A renormalized lower bound for a spin-½ chain with XXZ, ZZX and XZ terms

Each site n ∈ ℤ has a spin ½, with Pauli matrices Xₙ, Yₙ, Zₙ, and

H = Σₙ [−XₙXₙ₊₁Zₙ₊₂ − 0.5 ZₙZₙ₊₁Xₙ₊₂ − 0.25 XₙZₙ₊₁].

Bound the ground-state energy per site, e, by consistent marginals that a matrix-product tensor compresses.

Bounds are rounded outwards (lower ones down, upper ones up). Gaps come from the printed numbers.

Take the matrix-product state with A(↑) = [[15, −2], [2, 5]] and A(↓) = [[7, 5], [−5, 5]]. On the entries 11, 12, 22 of a symmetric M, its transfer map M → ΣAMAᵀ is [[274, 10, 29], [−5, 81, 15], [29, −30, 50]], with leading eigenvalue 277.60. Contracting with the left and right fixed points [[0.885, 0.014], [0.014, 0.115]] and [[0.885, −0.014], [−0.014, 0.115]] (shown rounded) gives ⟨XₙXₙ₊₁Zₙ₊₂⟩ = 0.4062, ⟨ZₙZₙ₊₁Xₙ₊₂⟩ = 0.3114 and ⟨XₙZₙ₊₁⟩ = 0.5565, so e ≤ −0.7010. Bond dimension χ = 48 gives e ≤ −0.7358. The best product state found has −0.6602, which puts the correlation energy at about 0.0756. Gaps to −0.7358, in brackets below, are fractions of that.

Minimizing the energy over density matrices of a window whose left and right marginals agree gives e ≥ −1.146 on 3 sites (543%), −0.855 on 4 (158%), −0.784 on 5 (64%), −0.757 on 6 (28%) and −0.7453 on 7 (13%), the last in 2 s.

Beyond six sites, keep only ω = (1⊗W⊗1)ρ(1⊗W⊗1)ᵀ, of side 4χ², where W sends the inner spins to the product of their matrices: ↑↑ → [[221, −40], [40, 21]], ↑↓ → [[115, 65], [−11, 35]], ↓↑ → [[115, 11], [−65, 35]], ↓↓ → [[24, 60], [−60, 0]], and so on. If R and L multiply in one more spin's matrix on the right and on the left, the next length's ω′ ⪰ 0 has tr_right ω′ = (1⊗R)ω(1⊗R)ᵀ and tr_left ω′ = (L⊗1)ω(L⊗1)ᵀ. The true state meets all these conditions whatever the tensor, so each entry below is a lower bound on e. A column ends when it stalls, closes the gap or grows costly.

sites | side of ρ | the tensor above | a χ = 3 tensor with energy −0.7300 | a χ = 4 tensor with energy −0.7344
8 | 256 | −0.757 (28%), 0.2 s | −0.749 (17%), 0.4 s | −0.7437 (10%), 2 s
12 | 4096 | −0.757 (28%), 0.3 s | −0.748 (16%), 1 s | −0.7423 (8.6%), 8 s
16 | 65536 | not run | −0.748 (16%), 2 s | −0.7422 (8.5%), 16 s

Compression leaves a gap of 0.0064 at best in this table, 1.5 times smaller than the 0.0095 of seven full sites. A random χ = 2 tensor gives −0.757 (28%) on 12 sites. Altogether −0.7422 ≤ e ≤ −0.7358. The lower bound comes from the table's entry for 16 sites and χ = 4, and the upper from the state with χ = 48, by separate certificates that are not printed.

uncertified mean | optimum on 16 sites, χ = 4 | a trial state of large χ
XₙXₙ₊₁Zₙ₊₂ | 0.4601 | 0.4464
ZₙZₙ₊₁Xₙ₊₂ | 0.3487 | 0.3353
XₙZₙ₊₁ | 0.4310 | 0.4871